Heat-bath dynamics of the paths of a 3-state Markov chain

A doubly infinite sequence of the letters a, b, c is a stationary Markov chain, whose transition matrix is [[2,2,0], [2,1,1], [1,3,0]]/4. At rate 1 each site is redrawn given all the others. Bound the generator's gap Δ in equilibrium.

All bounds are rounded outwards (lower ones down, upper ones up). The percentage width comes from the printed bounds, as does the percentage after “at least”, which is rounded down.

Minus the generator is H = Σhᵢ, with projectors hᵢ = 1 − (conditional average over site i). In each context, with a dot for that site, the odds of a:b:c are
1:1:0 in a·a
2:1:0 in a·b
4:2:1 in b·a
4:1:3 in b·b
1:3:0 in c·a
2:3:0 in c·b
Elsewhere its value is forced.
The moves connect all fillings of 2 or more sites, so only constants are invariant.

Path coupling gives Δ ≥ κ if a one-site difference between two copies always heals faster, by κ, than it spreads. The same update rule extends to forbidden configurations, so the copies may pass through those. The difference heals at rate 1, and spreads at the total variation by which it shifts a neighbour's law. When the site beyond is a, b, c, that is:
difference | left | right | worst total
a/b | 1/6, 13/56, 3/20 | 3/14, 3/8, 0 | 17/28
a/c | 1/2, 5/7, 1/4 | 1/4, 4/15, 0 | 103/105
b/c | 2/3, 7/8, 2/5 | 13/28, 19/40, 0 | 27/20
So κ = 1 − 27/20 = −7/20, which fails.

H² is H plus anticommutators, and only nearby ones can be negative. They obey {hᵢ,hⱼ} ≥ −c(hᵢ + hⱼ), with c the largest canonical correlation below 1 between the two sites, given the rest. The leading cases, one for each nonzero value:
context | joint weights | c²
a··a | [[4,4,0], [4,2,1], [0,0,0]] | 3/28
a··b | [[4,2,0], [4,1,3], [0,0,0]] | 2/9
b··a | [[8,8,0], [4,2,1], [2,6,0]] | (32x − 1)(49x − 8) = 0, x = 8/49
b··b | [[8,4,0], [4,1,3], [2,3,0]] | 6720x² − 2441x + 96 = 0, x = 0.3184
c··a | [[4,4,0], [12,6,3], [0,0,0]] | 19/280
c··b | [[4,2,0], [12,3,9], [0,0,0]] | 1/8
So c ≤ 0.565: H² ≥ (1 − 2c)H has coefficient −0.13 and fails.

The transfer matrix on a, b, c is [[2,2,0], [2,1,1], [1,3,0]]/4. From (x − 1)(16x² + 4x − 1) = 0 its top eigenvalue is 1, with left vector (9, 8, 2) and right (1, 1, 1). So P(aa) = 9/38, P(ab) = 9/38, P(ba) = 4/19, P(bb) = 2/19, P(bc) = 2/19, P(ca) = 1/38, P(cb) = 3/38.

Upper bounds. A test function Σₓe^(ikx)uₓ gives Δ ≤ f/S, its Dirichlet form over its variance, per site. Below, [w] is 1 where the string w occurs and 0 elsewhere. For u = [b] − [c] at k = π, f sums probability × rate × |change|² over one direction of each move that contributes: (c→a)a 1/38 × 4/7 × 1; (c→a)b 3/38 × 1/2 × 1; (c→b)a 1/38 × 2/7 × 4; (c→b)b 3/38 × 1/8 × 4; a(b→a)a 9/76 × 1/2 × 1; a(b→a)b 9/152 × 2/3 × 1; b(b→a)a 1/19 × 4/7 × 1; b(b→a)b 1/38 × 1/2 × 1; c(b→a)a 3/76 × 1/4 × 1; c(b→a)b 3/152 × 2/5 × 1. S is the Fourier sum of the covariances at all distances, and both come from unrounded values. The best few distinct bounds from each length of string, with k the best multiple of π/2 or π/3 for each u:
u | mean | covariance at distance 0, 1, … | k | S | f | Δ ≤
[b] | 8/19 | 88/361, −26/361, 12/361 | π | 104/209 | 471/2660 | 0.356
[c] | 2/19 | 34/361, −4/361, 25/2888 | π | 30/209 | 153/2128 | 0.501
[a] − [b] | 1/19 | 322/361, −39/361, 239/2888 | π | 26/19 | 0.711 | 0.520
[b] − [c] | 6/19 | 154/361, −129/722, 103/1444 | π | 214/209 | 0.284 | 0.278
[bc] | 2/19 | 34/361, −4/361, 25/2888 | π | 30/209 | 153/2128 | 0.501
[cb] | 3/38 | 105/1444, −9/1444, 99/11552 | π | 93/836 | 51/760 | 187/310
[abc] | 9/152 | 0.0557, −81/23104, −81/23104 | π | 801/13376 | 0.05434 | 0.908
[bcb] | 3/38 | 105/1444, −9/1444, 99/11552 | π | 93/836 | 51/760 | 187/310
Optimizing u on 2, 3, 4, 5, 6 sites (4, 10, 24, 58, 140 parameters, 0.2 s) gives Δ ≤ 0.2765, 0.27188, 0.27181, 0.27180, 0.27180 at k = π.

Lower bounds. Let εₘ be the least nonzero level of m consecutive terms with the worst fixed boundary. Terms more than 1 apart commute, so their products are ≥ 0, and ‖h‖ ≤ 1. Squaring the block and adding its translates, as Knabe did, then gives Δ ≥ (mεₘ − 1)/(m − 1). Gosset and Mozgunov's weights j(m + 1 − j) on the terms give (28/27)(ε₆ − 3/28) at m = 6. A semidefinite program also finds a γ for which H² − γH splits into positive m-term pieces and positive distant products, so Δ ≥ γ.
m | largest matrix | εₘ ≥ | that boundary | Knabe | Gosset–Mozgunov | unknowns in the program | γ | seconds
2 | 7 | 0.4357 | b…b | none | none | 10 | 0.196 | 0.06
3 | 17 | 0.4046 | b…b | 0.1069 | 0.145 | 87 | 0.2649 | 0.1
4 | 41 | 0.3553 | b…b | 0.1404 | 0.184 | 577 | 0.27129 | 0.4
5 | 99 | 0.3364 | b…b | 0.1705 | 0.211 | 3532 | 0.27160 | 14
6 | 239 | 0.3199 | b…b | 0.183 | 0.220 | – | not run | 0.1

So 0.27160 ≤ Δ ≤ 0.27180, a width of 0.074% of the upper bound. The level ε₆ exceeds Δ by at least 17%.